Raising a lower bound a few pairs of Majorana operators at a time: one B–C π bond and one C–N σ bond of the molecule B=CN

The molecule CH₄BN (SMILES B=CN). Bond lengths in Å: B–C 1.39; C–N 1.42. We keep 4 electrons in 4 localized RHF/def2-SVP orbitals, and freeze the other 18. Filled in the mean field: 1 = σ(C–N), 2 = π(B–C). Empty: 3 = π*(B–C), 4 = σ*(C–N).

Let a_p and b_p remove an up and a down electron from orbital p, and E_pq = a_p†a_q + b_p†b_q. Then H = Σ h_pq E_pq + ½ Σ (pq|rs) (E_pq E_rs − δ_qr E_ps) is defined by these rounded integrals, with h_pq = h_qp and (pq|rs) = (qp|rs) = (rs|pq). Any others are set to zero. That can drop small repulsion integrals, apart from their mean field, which we add to h. With that and the rounding, this H is only a model of the active space. Energies are in millihartree.
h11 = −2316, h22 = −1452, h33 = −1193, h44 = −1266, h12 = 3, h13 = −6, h14 = −84, h23 = 260, h34 = 13
(11|11) = 762, (11|22) = 356, (11|33) = 385, (11|44) = 692, (22|22) = 422, (22|33) = 420, (22|44) = 374, (33|33) = 445, (33|44) = 406, (44|44) = 689
(12|12) = 14, (13|13) = 16, (14|14) = 169, (23|23) = 116, (24|24) = 15, (34|34) = 25
(11|13) = 6, (11|14) = −42, (11|23) = −118, (22|14) = 70, (22|23) = −37, (33|14) = 71, (33|23) = −38, (44|13) = 5, (44|14) = −21, (44|23) = −126
(12|13) = −13, (12|24) = 13, (12|34) = −17, (13|24) = −14, (13|34) = 17, (14|23) = −38, (24|34) = −18

Number the spin orbitals so that c_p = a_p and c_(p+4) = b_p. Take the Majorana operators x_j = c_j† + c_j and w_j = c_j† − c_j, the second without its usual factor of i, to keep everything real. They all anticommute, and x_j† = x_j, w_j† = −w_j, x_j² = 1 and w_j² = −1. The occupation of spin orbital j is (1 − x_j w_j)/2. Then H is the average of this sum and its image under the exchange of up and down, j ↔ j + 4:
−3192 + 601.5 x1w1 − 3 x1w2 − 2 x1w3 − 10.5 x1w4 + 3 w1x2 + 2 w1x3 + 10.5 w1x4 + 163.5 x2w2 + 6 x2w3 − 6 w2x3 − 162 x3w3 − 13 x3w4 + 13 w3x4 − 446 x4w4 + 171 x1w1x2w2 − 52.5 x1w1x2w3 + 52.5 x1w1w2x3 + 184.5 x1w1x3w3 + 261.5 x1w1x4w4 + 190.5 x1w1x5w5 + 3 x1w3x5w5 − 21 x1w4x5w5 − 3 w1x3x5w5 + 21 w1x4x5w5 + 178 x1w1x6w6 − 59 x1w1x6w7 + 59 x1w1w6x7 + 192.5 x1w1x7w7 + 346 x1w1x8w8 + 28.5 x1x2w2w4 − 12 x1x2w3w4 + 10.5 x1w2x3w4 + 1.5 x1w2w3x4 + 3.5 x1w2x5w6 − 6.5 x1w3x5w6 − 7 x1w2w5x6 + 6.5 w1x3x5w6 + 6.5 x1w2x6w8 − 6.5 x1w2w6x8 − 8.5 x1w2x7w8 + 8.5 x1w2w7x8 + 27 x1x3w3w4 + 2.5 x1w3x4w4 + 4 x1w3x5w7 + 6.5 x1w3w5x6 − 8 x1w3w5x7 − 7 x1w3x6w8 + 7 x1w3w6x8 + 8.5 x1w3x7w8 − 8.5 x1w3w7x8 + 2.5 x1w3x8w8 + 42.25 x1w4x5w8 − 84.5 x1w4w5x8 + 35 x1w4x6w6 − 19 x1w4x6w7 + 19 x1w4w6x7 + 35.5 x1w4x7w7 − 10.5 x1w4x8w8 − 28.5 w1x2w2x4 + 1.5 w1x2x3w4 + 10.5 w1x2w3x4 + 3.5 w1x2w5x6 − 6.5 w1x3w5x6 − 6.5 w1x2x6w8 + 6.5 w1x2w6x8 + 8.5 w1x2x7w8 − 8.5 w1x2w7x8 − 12 w1w2x3x4 − 27 w1x3w3x4 − 2.5 w1x3x4w4 + 4 w1x3w5x7 + 7 w1x3x6w8 − 7 w1x3w6x8 − 8.5 w1x3x7w8 + 8.5 w1x3w7x8 − 2.5 w1x3x8w8 + 42.25 w1x4w5x8 − 35 w1x4x6w6 + 19 w1x4x6w7 − 19 w1x4w6x7 − 35.5 w1x4x7w7 + 10.5 w1x4x8w8 + 152 x2w2x3w3 + 179.5 x2w2x4w4 + 105.5 x2w2x6w6 − 18.5 x2w3x6w6 + 18.5 w2x3x6w6 + 210 x2w2x7w7 + 187 x2w2x8w8 − 54 x2w3x4w4 + 29 x2w3x6w7 − 58 x2w3w6x7 − 19 x2w3x7w7 − 63 x2w3x8w8 + 3.75 x2w4x6w8 − 7.5 x2w4w6x8 − 9 x2w4x7w8 + 9 x2w4w7x8 + 54 w2x3x4w4 + 29 w2x3w6x7 + 19 w2x3x7w7 + 63 w2x3x8w8 + 3.75 w2x4w6x8 + 9 w2x4x7w8 − 9 w2x4w7x8 + 190.5 x3w3x4w4 + 111.25 x3w3x7w7 + 203 x3w3x8w8 + 6.25 x3w4x7w8 − 12.5 x3w4w7x8 + 6.25 w3x4w7x8 + 172.25 x4w4x8w8

E₀ is the lowest energy of this finite-basis H for N↑ = 2 up and N↓ = 2 down electrons. ⟨H⟩ is linear in the moments, the expectation values of products of Majorana operators. As H is real, we can take the state to be real. Then products that are minus their own adjoint have moment zero, and so do those that change N↑ by an odd number. We also average the state over the exchange, so that images have the same moment. Minimizing ⟨H⟩ over all values of the moments that meet a chosen set of necessary conditions is a semidefinite program, and gives a lower bound (the moment or sum-of-squares hierarchy, or bootstrap).

The conditions that we impose are:
- Box bounds: every moment is within ±1.
- The square O†O has ⟨O†O⟩ ≥ 0 for every real combination O of the operators in a chosen basis, so that their moment matrix ⟨A†B⟩ is positive semidefinite. The basis can hold 1 and any product of two Majorana operators. The matrix has two blocks: mixed, for those that change N↑ by one, and same-spin, for the others. A moment enters the program when it first appears in H or in a condition, so a larger basis can bring new unknowns. So we test a candidate on the known part of its matrix, leaving out the operators whose products with it are new moments.
- Sum rules: ⟨(2N↑ − 4)P⟩ = ⟨(2N↓ − 4)P⟩ = 0 for every operator P that the basis can hold, where 2N↑ = 4 − x1w1 − x2w2 − x3w3 − x4w4 and 2N↓ = 4 − x5w5 − x6w6 − x7w7 − x8w8.

This H is small enough to diagonalize, so we do that first. To make a trial state, we take the main kets of the exact lowest state, and optimize and round their amplitudes. This trial state, which we don't normalize, gives an upper bound. Its kets give the occupations of the spin orbitals, whose creators stand in that order.
ψ = 500|11001100⟩ − 85|10101010⟩ − 40|01010101⟩ − 11|01011010⟩ − 11|10100101⟩ − 8|10010110⟩ − 8|01101001⟩ + 7|00110011⟩ − 3|00111100⟩ − 3|01100110⟩ − 3|10011001⟩ − 3|11000011⟩
Its energy is U ≈ −4991.872, and its correlation energy, counted from its first ket, is 36. By the gap we mean U minus the lower bound, and by a gain or loss a rise or fall of the lower bound. We also use E₀ to judge our progress and decide when to stop.

We start with these operators in the basis:
Block same-spin: all but x5x6, x5w6, x5x7, x5w7, x5x8, x5w8, w5x6, w5w6, w5x7, w5w7, w5x8, w5w8, x6x7, x6w7, x6x8, x6w8, w6x7, w6w7, w6x8, w6w8, x7x8, x7w8, w7x8 and w7w8
The bound is then −5572.

At each step we look for single operators or small groups that would rule out the current minimizer, and shortlist them, mainly by cheap estimates that use ψ. We try each candidate by solving again, and keep the one that raises the bound most per operator. Those that we show or work through are picked afterwards: the winner, and a sample that favours large gains and violations. Choices are made before rounding, and ties or very near ties are broken arbitrarily. Gains, losses and computed bounds follow from the rounded gaps, so a very small gain or loss shows as zero. Moments, matrix entries, weights and other diagnostics are each rounded from unrounded values, so they can disagree in the last digits, or show as zero when small. Numbers are computed in floating point unless they are called proved. Proved bounds are rounded outwards, and the windows between them come from the printed numbers, as do percentages. By the minimizer we mean the optimal moments, taken near their analytic centre if they aren't unique.

The dual solution is a certificate: it writes ⟨H⟩ as the bound plus nonnegative terms, such as weighted squares. A term's slack is its value in ψ, so the slacks add up to the gap and show where the bound, or ψ, falls short. In a tight certificate, an operator's square can therefore have a large weight only if the operator nearly annihilates ψ. A certificate's split into squares isn't unique, so squares that we quote in different places can come from different splits.

Step 1. The gap is 580. We try 19 candidates, and show 11.
Terms with most slack, taking at most one from each block: 85(1 − ⟨x1w4w5x8⟩) has 71; 58(1 − ⟨x2w3w6x7⟩) has 39.
(a) The minimizer has ⟨x1w4w6x7⟩ = −1 (−0.04 in ψ; coefficient 19 in ⟨H⟩, counting every term with this moment), ⟨x1w4w5x8⟩ = 1 (0.16 in ψ; coefficient −84.5 in ⟨H⟩), ⟨x3w3⟩ = 1.00 and ⟨w1w2x3x4⟩ = 0.04. For O = w2x3 + x5w8 − 0.6 w1x4 − 0.6 w2w3,
⟨O†O⟩ = 2.72 + 2⟨x1w4w6x7⟩ − 1.2⟨w1w2x3x4⟩ − 1.2⟨x3w3⟩ − 1.2⟨x1w4w5x8⟩ = 2.72 − 2.00 − 0.05 − 1.20 − 1.20 = −1.73, against 1.3 in ψ.
Adding x5w8 would bring in 8 new moments, and constrain ⟨x1w4w5x8⟩, ⟨x1w4x5w8⟩, ⟨x1w4x6w7⟩ and ⟨x1w4w6x7⟩, whose box-bound terms have slack 71 + 36 + 18 + 18 = 143. It gains 155.
(b) The minimizer has ⟨x3w4w7x8⟩ = 1 (0.00 in ψ; coefficient −12.5 in ⟨H⟩) and ⟨x4w4⟩ = 1.00. For O = x3x8 − 0.7 x3w8 + 0.7 w4w7,
⟨O†O⟩ = 1.98 − 1.4⟨x4w4⟩ − 1.4⟨x3w4w7x8⟩ = 1.98 − 1.40 − 1.40 = −0.82, against 0.61 in ψ.
Adding x3x8, x3w8 and w4w7 would constrain ⟨x3w4w7x8⟩, whose box-bound term has slack 13. They gain 12.
Gains from other candidates: x5w6 → 53; x5w8 and x6w7 → 250; x5w8 and w6x7 → 250; w5x7 → 56; w5x8 → 155; w5x8 and w6x7 → 250; x6w8 → 56; w6x8 → 56; x7w8 → 70.
We keep x5w8. The new certificate has x5w8 in the square of w1x4 + 0.77 x1x4 − 0.71 w1w4 − 0.23 x5w8 + …, with weight 181, and its cross terms with x5w8 supply all of the coefficient −84.5 of ⟨x1w4w5x8⟩ in ⟨H⟩.

In tables, O combines the new operators, and perhaps some already in the basis, so that its square has a negative average at the minimizer.

Step 2. The gap is 425. We try 19 candidates, and show 10.
Terms with most slack: 58(1 − ⟨x2w3w6x7⟩) has 39; 42(1 + ⟨w1x4w5x8⟩) has 36.
The off-diagonal moments that lower the minimizer's energy most, relative to ψ, are ⟨x2w3w6x7⟩ = 1 (0.33 in ψ; coefficient −58 in ⟨H⟩), ⟨w1x4w5x8⟩ = −1 (−0.16 in ψ; coefficient 42.25 in ⟨H⟩), ⟨x2w3x6w7⟩ = −1 (−0.33 in ψ; coefficient 29 in ⟨H⟩) and ⟨w2x3w6x7⟩ = −1 (−0.33 in ψ; coefficient 29 in ⟨H⟩).
The minimizer has ⟨x1w2x7w8⟩ = 1 (0.01 in ψ; coefficient −8.5 in ⟨H⟩), ⟨x1w2w7x8⟩ = −1 (−0.01 in ψ; coefficient 8.5 in ⟨H⟩), ⟨w1x2x7w8⟩ = −1 (−0.01 in ψ; coefficient 8.5 in ⟨H⟩), ⟨x1w1x2w2⟩ = 0.99, ⟨w1x2w7x8⟩ = 1 and ⟨x3w3x4w4⟩ = 0.99. For O = x1w2 − w1x2 − x7w8 + w7x8,
⟨O†O⟩ = 4 − 2⟨x1w1x2w2⟩ − 2⟨x1w2x7w8⟩ + 2⟨x1w2w7x8⟩ + 2⟨w1x2x7w8⟩ − 2⟨w1x2w7x8⟩ − 2⟨x3w3x4w4⟩ = 4.00 (diagonal) − 11.96 (cross terms) = −7.96, against 0.22 in ψ.
Adding x7w8 and w7x8 would bring in 6 new moments, and constrain ⟨x3w4w7x8⟩, ⟨x2w4x7w8⟩, ⟨x2w4w7x8⟩, ⟨w2x4x7w8⟩ and 11 more, whose box-bound terms have slack 13 + 9 + 9 + 9 + 89 = 129. They gain 129, and separately they gain 70 and 69.
Other candidates:
add | O | ⟨O†O⟩ | in ψ | gain
x5w6 | x5w6 + 0.9 w3x4 − 0.8 x3w4 + 0.5 x1w2 | −3.1 | 1.3 | 53
x5w6, w5x6 | x1w2 − w1x2 + x5w6 − w5x6 | −7.9 | 0.32 | 100
x5w7, x7w8, w7x8 | x1w2 − w1x2 − 0.9 x7w8 + 0.9 w7x8 − 0.6 x5w7 | −9.2 | 0.56 | 167
w5x6 | w5x6 − 0.9 w3x4 + 0.8 x3w4 − 0.5 x1w2 | −3.1 | 1.3 | 53
x6w7 | w2x3 − x6w7 − 0.6 w1x4 + 0.6 x2x3 | −1.7 | 0.88 | 95
w6x7 | w2x3 + w6x7 − 0.6 w1x4 + 0.6 x2x3 | −1.7 | 0.88 | 95
w6x8 | w6x8 − 0.9 w3x4 + 0.8 x3w4 − 0.5 x1w2 | −3.1 | 1.3 | 55
w7x8 | w7x8 + 0.9 w3x4 − 0.8 x3w4 + 0.5 x1w2 | −3.1 | 1.3 | 69
x3x8, x3w8, w4w7 | x3x8 − 0.7 x3w8 + 0.7 w4w7 | −0.81 | 0.61 | 11
We keep x6w7.

Step 3. The gap is 330. We try 20 candidates, and show 11.
(a) The minimizer has ⟨x1w2w7x8⟩ = −1 (−0.01 in ψ; coefficient 8.5 in ⟨H⟩), ⟨w1x2w7x8⟩ = 1 (0.01 in ψ; coefficient −8.5 in ⟨H⟩) and ⟨x1w1x2w2⟩ = 0.96. For O = x1w2 − w1x2 + w7x8,
⟨O†O⟩ = 3 − 2⟨x1w1x2w2⟩ + 2⟨x1w2w7x8⟩ − 2⟨w1x2w7x8⟩ = 3.00 − 1.92 − 2.00 − 2.00 = −2.92, against 1.1 in ψ.
Adding w7x8 would bring in the new moments ⟨w1x4w7x8⟩ and ⟨w2x3w7x8⟩, and constrain ⟨x3w4w7x8⟩, ⟨x2w4w7x8⟩, ⟨w2x4w7x8⟩, ⟨x1w3w7x8⟩ and 4 more, whose box-bound terms have slack 13 + 9 + 9 + 9 + 32 = 72. It gains 67.
(b) The minimizer has ⟨x1w2x7w8⟩ = 1 (0.01 in ψ; coefficient −8.5 in ⟨H⟩) and ⟨w1x2x7w8⟩ = −1 (−0.01 in ψ; coefficient 8.5 in ⟨H⟩). For O = x1w2 − w1x2 − x7w8,
⟨O†O⟩ = 3 − 2⟨x1w1x2w2⟩ − 2⟨x1w2x7w8⟩ + 2⟨w1x2x7w8⟩ = 3.00 − 1.92 − 2.00 − 2.00 = −2.92, against 1.1 in ψ.
Adding x7w8 would bring in the new moments ⟨w1x4x7w8⟩ and ⟨w2x3x7w8⟩, and constrain ⟨x3w4w7x8⟩, ⟨x2w4x7w8⟩, ⟨w2x4x7w8⟩, ⟨x1w3x7w8⟩ and 4 more, whose box-bound terms have slack 13 + 9 + 9 + 9 + 32 = 72. It gains 67.
Gains from other candidates: x5w7, x7w8 and w7x8 → 165; w5x7 → 53; w5x7, x7w8 and w7x8 → 165; x6w8 → 53; w6x7 → 38; w6x8 → 53; w6x8, x7w8 and w7x8 → 164; x7w8 and w7x8 → 128; x3w7, x4x8 and w4x8 → 10.
We keep w7x8.

Step 4. The gap is 263.0. We try 21 candidates, and show 8.
(a) The minimizer has ⟨x1w2x7w8⟩ = 1 (0.01 in ψ; coefficient −8.5 in ⟨H⟩), ⟨w1x2x7w8⟩ = −1 (−0.01 in ψ; coefficient 8.5 in ⟨H⟩) and ⟨x1w1x2w2⟩ = 0.97. For O = x1w2 − w1x2 − x7w8,
⟨O†O⟩ = 3 − 2⟨x1w1x2w2⟩ − 2⟨x1w2x7w8⟩ + 2⟨w1x2x7w8⟩ = 3.00 − 1.94 − 2.00 − 2.00 = −2.94, against 1.1 in ψ.
Adding x7w8 would bring in the new moments ⟨w1x4x7w8⟩ and ⟨w2x3x7w8⟩, and constrain ⟨x2w4x7w8⟩, ⟨w2x4x7w8⟩, ⟨x1w3x7w8⟩, ⟨w1x3x7w8⟩ and 3 more, whose box-bound terms have slack 9 + 9 + 9 + 9 + 23 = 59. It gains 60.8.
(b) The minimizer has ⟨x1w3x5w6⟩ = 1 (0.00 in ψ; coefficient −6.5 in ⟨H⟩), ⟨x1w2w6x8⟩ = 1 (0.00 in ψ; coefficient −6.5 in ⟨H⟩), ⟨x1w3w5x6⟩ = −1 (0.00 in ψ; coefficient 6.5 in ⟨H⟩), ⟨x1w2w3x4⟩ = −0.03 and ⟨w1x2w6x8⟩ = −1. For O = x1w2 − w1x2 − 0.8 x5w7 − 0.8 w6x8,
⟨O†O⟩ = 3.28 − 2⟨x1w1x2w2⟩ − 1.6⟨x1w3x5w6⟩ − 1.6⟨x1w2w6x8⟩ + 1.6⟨x1w3w5x6⟩ + 1.6⟨w1x2w6x8⟩ − 1.28⟨x1w2w3x4⟩ = 3.28 (diagonal) − 8.30 (cross terms) = −5.02, against 1.5 in ψ.
Adding x5w7 and w6x8 would bring in 4 new moments, and constrain ⟨w2x4x7w8⟩, ⟨x1w3x7w8⟩, ⟨x1w3w5x7⟩, ⟨x2w4w6x8⟩ and 9 more, whose box-bound terms have slack 9 + 9 + 8 + 7 + 54 = 87. They gain 86.5, and separately they gain 46.7 and 46.5.
Gains from other candidates: w5x6 → 43.8; w5x7 → 46.5; w5x7 and w6x8 → 86.3; w5x8 → 53.1; x6w8 → 46.5; x1x5, x1w5 and w2x6 → 5.9.
We keep x7w8. To see why x7w8 and w7x8 go together, note that x7w8|11001100⟩ = w7x8|11001100⟩. So this ket of ψ is annihilated by x7w8 − w7x8. Its square averages to 0.14 in ψ, against 1.0 for x7w8 alone. The new certificate has x7w8 in the square of x7w8 − w7x8 + 0.87 x2x4 − 0.75 x1w2 + …, with weight 5.6, and its cross terms with x7w8 supply all of the coefficient −8.5 of ⟨x1w2x7w8⟩ in ⟨H⟩.

Step 5. The gap is 202.2. We try 20 candidates, and show 6.
Terms with most slack: 42(1 + ⟨w1x4w5x8⟩) has 36; 29(1 + ⟨w2x3w6x7⟩) has 19.
Off the diagonal, the energy is lowered most by ⟨w1x4w5x8⟩ = −1 (−0.16 in ψ; coefficient 42.25 in ⟨H⟩), ⟨w2x3w6x7⟩ = −1 (−0.33 in ψ; coefficient 29 in ⟨H⟩) and ⟨w1x4w6x7⟩ = 1 (0.04 in ψ; coefficient −19 in ⟨H⟩).
add | O | ⟨O†O⟩ | in ψ | gain
x5w6 | x1w2 − w1x2 + x5w6 | −2.9 | 1.2 | 34.8
x5w6, w5x6 | x1w2 − w1x2 + x5w6 − w5x6 | −7.8 | 0.32 | 66.0
w5x7 | x1w2 − w1x2 + w5x7 | −2.9 | 1.1 | 37.3
w5x8 | w5x8 + 0.6 w1x4 − 0.6 w2x3 + 0.5 x5w8 | −1.3 | 0.85 | 53.8
w6x7 | w6x7 − 0.6 w1x4 + 0.5 w2x3 + 0.5 x6w7 | −1.2 | 0.67 | 38.1
x1w5, w1w5, w2x6 | x1w5 + 0.7 w1w5 + 0.7 w2x6 | −0.81 | 0.61 | 6.0
We keep w5x8.

Step 6. The gap is 148.4. We try 19 candidates, and show 11.
Terms with most slack: 29(1 + ⟨w2x3w6x7⟩) has 19; 8.0(1 − ⟨x1w3w5x7⟩) has 8; 7.5(1 − ⟨x2w4w6x8⟩) has 7.
(a) The minimizer has ⟨x1w2x5w6⟩ = −1 (0.00 in ψ; coefficient 3.5 in ⟨H⟩), ⟨x1w2w5x6⟩ = 1 (0.00 in ψ; coefficient −7 in ⟨H⟩) and ⟨x1w1x2w2⟩ = 0.96. For O = x1w2 − w1x2 + x5w6,
⟨O†O⟩ = 3 − 2⟨x1w1x2w2⟩ + 2⟨x1w2x5w6⟩ − 2⟨x1w2w5x6⟩ = 3.00 − 1.92 − 2.00 − 2.00 = −2.92, against 1.2 in ψ.
Adding x5w6 would bring in the new moment ⟨x1w2w6x7⟩, and constrain ⟨x1w2w5x6⟩, ⟨x1w3x5w6⟩, ⟨w1x3x5w6⟩, ⟨x1w2x6w8⟩ and 2 more, whose box-bound terms have slack 7 + 7 + 7 + 7 + 10 = 38. It gains 34.3.
(b) The minimizer has ⟨x1w3x5w6⟩ = 1 (0.00 in ψ; coefficient −6.5 in ⟨H⟩) and ⟨x1w3w5x6⟩ = −1 (0.00 in ψ; coefficient 6.5 in ⟨H⟩). For O = x1w2 − w1x2 − x5w7,
⟨O†O⟩ = 3 − 2⟨x1w1x2w2⟩ − 2⟨x1w3x5w6⟩ + 2⟨x1w3w5x6⟩ = 3.00 − 1.92 − 2.00 − 2.00 = −2.92, against 1.1 in ψ.
Adding x5w7 would bring in the new moment ⟨x1w3w6x7⟩, and constrain ⟨x1w3w5x7⟩, ⟨x1w3x6w8⟩, ⟨x1w3w6x8⟩, ⟨x1w3x5w6⟩ and 2 more, whose box-bound terms have slack 8 + 7 + 7 + 7 + 10 = 39. It gains 36.8.
Gains from other candidates: x5w6, x5w7 and w5x6 → 89.9; x5w6, w5x6 and w6x8 → 89.2; x5w7 and w6x8 → 67.0; w5x6 → 34.3; w5x7 → 36.7; x6w8 → 36.1; w6x7 → 20.0; w6x8 → 36.1; w1w6, x2x5 and x2w5 → 5.7.
We keep x5w7.

Step 7. The gap is 111.6. We try 20 candidates, and show 7.
(a) The minimizer has ⟨w1x3x5w6⟩ = −1 (0.00 in ψ; coefficient 6.5 in ⟨H⟩), ⟨w1x3w5x6⟩ = 1 (0.00 in ψ; coefficient −6.5 in ⟨H⟩) and ⟨x1w1x2w2⟩ = 0.97. For O = x1w2 − w1x2 + w5x7,
⟨O†O⟩ = 3 − 2⟨x1w1x2w2⟩ + 2⟨w1x3x5w6⟩ − 2⟨w1x3w5x6⟩ = 3.00 − 1.94 − 2.00 − 2.00 = −2.94, against 1.1 in ψ.
Adding w5x7 would bring in the new moment ⟨w1x3w6x7⟩, and constrain ⟨w1x3x6w8⟩, ⟨w1x3w6x8⟩, ⟨w1x3x5w6⟩, ⟨w1x3w5x6⟩ and ⟨w1x3w5x7⟩, whose box-bound terms have slack 7 + 7 + 7 + 7 + 4 = 32. It gains 28.6.
(b) The minimizer has ⟨x1w2w5x6⟩ = 1 (0.00 in ψ; coefficient −7 in ⟨H⟩) and ⟨x1w1⟩ = −0.98. For O = x1w5 + 0.7 x1x5 + 0.7 w2x6,
⟨O†O⟩ = 1.98 + 1.4⟨x1w1⟩ − 1.4⟨x1w2w5x6⟩ = 1.98 − 1.37 − 1.40 = −0.79, against 0.61 in ψ.
Adding x1x5, x1w5 and w2x6 would constrain ⟨x1w2w5x6⟩, whose box-bound term has slack 7. They gain 5.6.
Gains from other candidates: x5w6 and w5x6 → 53.1; x5w6, w5x6 and w5x7 → 68.7; x5w6, w5x6 and x6w8 → 70.6; w5x6 → 28.8; x6w8 → 30.5.
We keep x6w8.

Step 8. The gap is 81.1. We try 18 candidates, and show 6.
Terms with most slack: 29(1 + ⟨w2x3w6x7⟩) has 19; 7.0(1 − ⟨x1w2w5x6⟩) has 7.
Off the diagonal, the energy is lowered most by ⟨w2x3w6x7⟩ = −1 (−0.33 in ψ; coefficient 29 in ⟨H⟩), ⟨x1w2w5x6⟩ = 1 (0.00 in ψ; coefficient −7 in ⟨H⟩), ⟨w1x3w6x8⟩ = 1 (0.03 in ψ; coefficient −7 in ⟨H⟩) and ⟨w1x3x5w6⟩ = −1 (0.00 in ψ; coefficient 6.5 in ⟨H⟩).
add | O | ⟨O†O⟩ | in ψ | gain
x5w6, w5x6 | x1w2 − w1x2 + x5w6 − w5x6 | −7.9 | 0.32 | 40.1
w5x6 | x1w2 − w1x2 − w5x6 | −2.9 | 1.2 | 22.7
w5x7 | x1w2 − w1x2 + w5x7 | −2.9 | 1.1 | 22.6
w6x8 | x1w2 − w1x2 − w6x8 | −2.9 | 1.1 | 22.3
x1x5, x1w5, w2x6 | x1w5 + 0.7 x1x5 + 0.7 w2x6 | −0.79 | 0.61 | 5.6
x1x5, w1x5, x2w6 | w1x5 + 0.7 x1x5 + 0.7 x2w6 | −0.79 | 0.61 | 5.6
We keep w5x6.

Step 9. The gap is 58.4. We try 23 candidates, and show 8.
Terms with most slack: 29(1 + ⟨w2x3w6x7⟩) has 19; 7.0(1 − ⟨w1x3w6x8⟩) has 7; 6.5(1 + ⟨w1x3x5w6⟩) has 7.
Off the diagonal, the energy is lowered most by ⟨w2x3w6x7⟩ = −1 (−0.33 in ψ; coefficient 29 in ⟨H⟩), ⟨w1x3w6x8⟩ = 1 (0.03 in ψ; coefficient −7 in ⟨H⟩) and ⟨w1x3x5w6⟩ = −1 (0.00 in ψ; coefficient 6.5 in ⟨H⟩).
add | O | ⟨O†O⟩ | in ψ | gain
x5w6 | x5w6 + 0.6 x1w2 + 0.6 w1x3 − 0.6 w5x6 | −1.6 | 1.0 | 17.4
w5x7 | w5x7 + 0.6 x1w2 + 0.6 w1x3 − 0.6 w2x4 | −1.5 | 2.0 | 16.5
w6x7 | w2x3 − 0.7 w2w3 + 0.7 w6x7 | −0.76 | 0.20 | 20.1
w6x8 | w6x8 − 0.6 x1w2 − 0.6 w1x3 + 0.6 w2x4 | −1.5 | 2.0 | 16.1
x1w5, w1w5, x3x7 | w1w5 + 0.7 x1w5 + 0.7 x3x7 | −0.79 | 0.58 | 3.2
x1w6, w1w6, w2x8 | x1w6 + 0.7 w1w6 + 0.7 w2x8 | −0.79 | 0.60 | 5.2
w1x5, w1w5, x3w6 | w1x5 + 0.7 w1w5 − 0.7 x3w6 | −0.79 | 0.60 | 5.2
w2x5, w2w5, x4w6 | w2x5 + 0.7 w2w5 + 0.7 x4w6 | −0.79 | 0.60 | 5.2
We keep w6x7. Note that w6x7|11001100⟩ = −x6w7|11001100⟩. So this ket of ψ is annihilated by w6x7 + x6w7. Its square averages to 0.002 in ψ, against 1.0 for w6x7 alone. The new certificate has w6x7 in the square of x2w3 + 0.91 w2x3 + 0.56 x6w7 + 0.55 w6x7 + …, with weight 29, and its cross terms with w6x7 supply all of the coefficient 29 of ⟨w2x3w6x7⟩ in ⟨H⟩.

Step 10. The gap is 38.3. We try 18 candidates, and show 5.
(a) The minimizer has ⟨x1w2w6x8⟩ = 1 (0.00 in ψ; coefficient −6.5 in ⟨H⟩) and ⟨w2x4w6x8⟩ = −1 (−0.01 in ψ; coefficient 3.75 in ⟨H⟩). For O = w6x8 − 0.7 x1w2 + 0.7 w2x4,
⟨O†O⟩ = 1.98 − 1.4⟨x1w2w6x8⟩ + 1.4⟨w2x4w6x8⟩ = 1.98 − 1.40 − 1.40 = −0.82, against 2.0 in ψ.
Adding w6x8 would constrain ⟨w1x3w6x8⟩, ⟨x1w2w6x8⟩ and ⟨w2x4w6x8⟩, whose box-bound terms have slack 6.8 + 6.5 + 3.7 = 17.0. It gains 16.1.
(b) The minimizer has ⟨x1w2x5w6⟩ = −1 (0.00 in ψ; coefficient 3.5 in ⟨H⟩), ⟨x1w1x2w2⟩ = 0.95, ⟨x1w2w5x6⟩ = 0.17 and ⟨w1x2w6x8⟩ = −0.04. For O = x5w6 + 0.6 x1w2 − 0.6 w2x4 − 0.6 w5x6,
⟨O†O⟩ = 2.08 + 1.2⟨x1w2x5w6⟩ − 1.2⟨x1w2w6x8⟩ − 1.2⟨x1w1x2w2⟩ − 0.72⟨x1w2w5x6⟩ + 0.72⟨w1x2w6x8⟩ = 2.08 − 1.20 − 1.20 − 1.14 − 0.12 − 0.03 = −1.61, against 1.0 in ψ.
Adding x5w6 would constrain ⟨w1x3x5w6⟩, ⟨x1w2w6x8⟩ and ⟨x1w2x5w6⟩, whose box-bound terms have slack 6.5 + 6.5 + 3.5 = 16.5. It gains 17.4.
Gains from other candidates: w5x7 → 16.5; x1x5, x1w5 and w2x7 → 5.1; x1w6, w1w6 and x3x5 → 5.1.
We keep x5w6.

Step 11. The gap is 20.93. We try 15 candidates, and show 6.
Terms with most slack: 7.0(1 − ⟨w1x3w6x8⟩) has 7; 4.0(1 + ⟨w1x3w5x7⟩) has 4.0; 3.8(1 + ⟨w2x4w6x8⟩) has 3.7.
(a) The minimizer has ⟨w1x3w6x8⟩ = 1 (0.03 in ψ; coefficient −7 in ⟨H⟩), ⟨w1x3w5x7⟩ = −1 (−0.01 in ψ; coefficient 4 in ⟨H⟩), ⟨x1w1x3w3⟩ = −0.95, ⟨x1w3w5x7⟩ = 0.18, ⟨x1w3w6x8⟩ = 0.00 and ⟨w1w2x3x4⟩ = 0.01. For O = w5x7 − 0.6 w2x4 + 0.5 w1x3 + 0.5 x5w7,
⟨O†O⟩ = 1.86 − 1.2⟨w1x3w6x8⟩ + ⟨w1x3w5x7⟩ + ⟨x1w1x3w3⟩ + 0.6⟨w1w2x3x4⟩ − 0.6⟨x1w3w6x8⟩ + 0.5⟨x1w3w5x7⟩ = 1.86 (diagonal) − 3.05 (cross terms) = −1.19, against 0.91 in ψ.
Adding w5x7 would constrain ⟨w1x3w6x8⟩ and ⟨w1x3w5x7⟩, whose box-bound terms have slack 6.8 + 4.0 = 10.8. It gains 9.99.
(b) The minimizer has ⟨w2x4w6x8⟩ = −1 (−0.01 in ψ; coefficient 3.75 in ⟨H⟩). For O = w6x8 − 0.7 w1x3 + 0.7 w2x4,
⟨O†O⟩ = 1.98 − 1.4⟨w1x3w6x8⟩ + 1.4⟨w2x4w6x8⟩ + 0.98⟨w1w2x3x4⟩ = 1.98 − 1.40 − 1.40 + 0.01 = −0.81, against 1.9 in ψ.
Adding w6x8 would constrain ⟨w1x3w6x8⟩ and ⟨w2x4w6x8⟩, whose box-bound terms have slack 6.8 + 3.7 = 10.5. It gains 9.77.
Gains from other candidates: x1w6, w1w6 and x3x8 → 5.60; w1w6, x3x8 and x3w8 → 5.60; w2x5, w2w5 and x4x7 → 5.60; w2x7, x4x5 and x4w5 → 5.60.
We keep w5x7.

Step 12. The gap is 10.94. We try 19 candidates, and show 6.
Terms with most slack: 3.8(1 + ⟨w2x4w6x8⟩) has 3.7; the square of w2x4 − 0.99 w2w4 + 0.7 w1w3 − 0.58 w1x3 + … with weight 24 has 2.4.
Off the diagonal, the energy is lowered most by ⟨w2x4w6x8⟩ = −1 (−0.01 in ψ; coefficient 3.75 in ⟨H⟩), ⟨x1w4w5x8⟩ = 0.20 (0.16 in ψ; coefficient −84.5 in ⟨H⟩) and ⟨x2w3w6x7⟩ = 0.361 (0.329 in ψ; coefficient −58 in ⟨H⟩).
add | O | ⟨O†O⟩ | in ψ | gain
w6x8 | w2x4 − 0.7 w2w4 + 0.7 w6x8 | −0.79 | 0.58 | 3.41
w2w6, x4x8, x4w8 | x4x8 + 0.7 w2w6 − 0.7 x4w8 | −0.79 | 0.58 | 2.99
w2w6, x4x8, w4x8 | x4x8 + 0.7 w2w6 − 0.7 w4x8 | −0.79 | 0.58 | 2.99
w2x8, w2w8, x4w6 | w2x8 − 0.7 w2w8 + 0.7 x4w6 | −0.79 | 0.58 | 2.99
w2x8, x4x6, x4w6 | x4w6 + 0.7 w2x8 + 0.7 x4x6 | −0.72 | 0.64 | 2.37
w2x8, x4w6, w4w6 | x4w6 + 0.7 w2x8 − 0.7 w4w6 | −0.79 | 0.58 | 2.99
We keep w6x8.

Step 13. The gap is 7.53.
Off the diagonal, the energy is lowered most by ⟨x1w4w5x8⟩ = 0.20 (0.16 in ψ; coefficient −84.5 in ⟨H⟩), ⟨x2w3w6x7⟩ = 0.359 (0.329 in ψ; coefficient −58 in ⟨H⟩), ⟨x1w4x5w8⟩ = −0.20 (−0.16 in ψ; coefficient 42.25 in ⟨H⟩) and ⟨w1x4w5x8⟩ = −0.20 (−0.16 in ψ; coefficient 42.25 in ⟨H⟩).
We find no single operator or small group that rules out the minimizer.
A larger group can help where its members can't. So when progress is slow, we may also add many of a block's operators at once, and repeatedly drop those that the certificate needs least. Of the groups along the way that are small enough for one step (never over 14) and keep over 15% of the gain that the pruning starts with, we take the one that gains most per operator. Blocks that lack fewer than four operators are left out. A dash means that the operators added gain too little to be worth pruning, or that pruning left no such group. In block mixed the pruning starts from only 40 of the missing operators.
block | missing operators | gain from all | group left by pruning | its gain | per operator
same-spin | 12 | 0.00 | – | – | –
mixed | 64 | 4.91 | x1x5, x1w5, w1x5, w1w5, x2w7, w2x7, w2w7, x3x6, x3w7 | 2.43 | 0.27
We keep x1x5, x1w5, w1x5, w1w5, x2w7, w2x7, w2w7, x3x6 and x3w7.

If a square averages to −v at the minimizer, forcing it up to zero should raise the bound by about kv²/2, where k is its stiffness. A new operator often gains more than that, since it allows other squares too. One extra solve gives the stiffness of every square: 1/k = gᵀ(∇²Φ)⁻¹g, where g is the gradient of that average with respect to the independent moments, and Φ = −μ Σ log det is the interior-point solver's barrier, summed over the blocks and scalar inequalities, at the central path's point with μ = gap/200. These estimates can be a poor guide, so we leave them out at steps where box bounds account for much of the gap, and out of a step's table, or its set of worked examples, if that has an estimate far above the gap.

Step 14. The gap is 5.10. We try 29 candidates, and show 6.
Terms with most slack: the square of x3w4 − w3x4 + 0.93 x2x4 − 0.93 x2w4 + … with weight 11 has 2.7; the square of w1x5 + 0.66 x1x5 + 0.65 w1w5 + 0.31 x1w5 + … with weight 12 has 0.6.
Off the diagonal, the energy is lowered most by ⟨x1w4w5x8⟩ = 0.190 (0.158 in ψ; coefficient −84.5 in ⟨H⟩), ⟨x1w4x5w8⟩ = −0.190 (−0.158 in ψ; coefficient 42.25 in ⟨H⟩) and ⟨w1x4w5x8⟩ = −0.190 (−0.158 in ψ; coefficient 42.25 in ⟨H⟩).
add | lowest eigenvector of the enlarged matrix | eigenvalue −v | eigenvector's square in ψ | k | kv²/2 | gain
x5x7 | 0.6 x5x7 − 0.6 w1w3 − 0.4 x1w3 + 0.3 w5x7 + … | −0.16 | 0.020 | 60 | 0.77 | 0.26
x1x7, w1x7, w3w5 | 0.6 x1w5 + 0.4 x1x7 + 0.4 w1x7 + 0.4 w1w5 + … | −0.013 | 0.029 | 160 | 0.01 | 0.02
x3x7 | 0.6 x1w5 − 0.5 x3w7 + 0.5 x3x7 + 0.3 w1w5 + … | −0.12 | 0.031 | 67 | 0.48 | 0.19
w3x7 | 0.5 x3w7 − 0.5 w3x7 − 0.5 x1w5 + 0.5 w1x5 + … | −0.26 | 0.002 | 26 | 0.88 | 0.26
x4x8 | 0.8 w1w5 + 0.4 x1w5 + 0.4 w1x5 + 0.2 x4x8 + … | −0.011 | 0.0019 | 32000 | 1.9 | 0.83
w4w8 | 0.8 x1x5 + 0.4 x1w5 + 0.4 w1x5 + 0.2 w4w8 + … | −0.011 | 0.0021 | 16000 | 1.0 | 0.84
We keep w4w8.

Step 15. The gap is 4.26. We try 48 candidates, and show 5.
Gains from some candidates: x5x6 → 0.00; x5x7 → 0.06; w5w8 → 0.09; x3x7 → 0.05; w3x7 → 0.08.
We again add many operators at once and prune them. In block mixed the pruning starts from only 40 of the missing operators.
block | missing operators | gain from all | group left by pruning | its gain | per operator
same-spin | 12 | 0.10 | – | – | –
mixed | 54 | 1.64 | x1w8, x2w6, w2w6, x3x7, w3w7, x4x5, x4w5, x4x8, w4x5, w4x8 | 1.16 | 0.12
We keep x1w8, x2w6, w2w6, x3x7, w3w7, x4x5, x4w5, x4x8, w4x5 and w4x8.

With 32 operators added, the bound is −4994.97 and the gap is 3.10. We stop here to keep the program small.

Gains from completing one block: same-spin → 0.27; mixed → 0.48.
Putting every allowed operator into the basis would leave a gap of 1.301.

The sum-of-squares certificate for the conditions that we chose, rounded to rational numbers and verified in exact arithmetic, proves E₀ ≥ −4994.98. These are some of its main squares:
weight | operator | slack
156 | x1w4 + 0.9 w1w4 − 0.47 x1x4 − 0.39 w1x4 + … | 0.23
88 | x4x5 − 0.84 w4x5 + 0.17 x4w5 − 0.17 x1w8 + … | 0.26
80 | x6w6 + 0.99 x7w7 + 0.67 x3w3 + 0.67 x2w2 + … | 0.13
58 | x2w3 − 0.86 x2x3 + 0.29 w2w3 − 0.23 w2x3 + … | 0.12
47 | x1x4 + 0.98 w1x4 − 0.19 x2x3 − 0.19 w2w3 + … | 0.19
35 | w2w7 + 0.5 x2w7 − 0.45 w2x7 + 0.34 x3x6 + … | 0.10
Note that x1w4|11001100⟩ = −w1w4|11001100⟩. So this ket of ψ is annihilated by x1w4 + w1w4. Its square averages to 0.029 in ψ, against 1.0 for x1w4 alone.
Note that x4x5|11001100⟩ = w4x5|11001100⟩. So this ket of ψ is annihilated by x4x5 − w4x5. Its square averages to 0.029 in ψ, against 1.0 for x4x5 alone.
Note that x6w6|11001100⟩ = −x7w7|11001100⟩. So this ket of ψ is annihilated by x6w6 + x7w7. Its square averages to 0.002 in ψ, against 1.0 for x6w6 alone.

With the trial state, we have proved −4994.98 ≤ E₀ ≤ −4991.87, a window of 3.11, or 8.6% of ψ's correlation energy. Our earlier diagonalization gave E₀ ≈ −4991.89, so the lower bound is off by 3.09 and the upper by 0.02.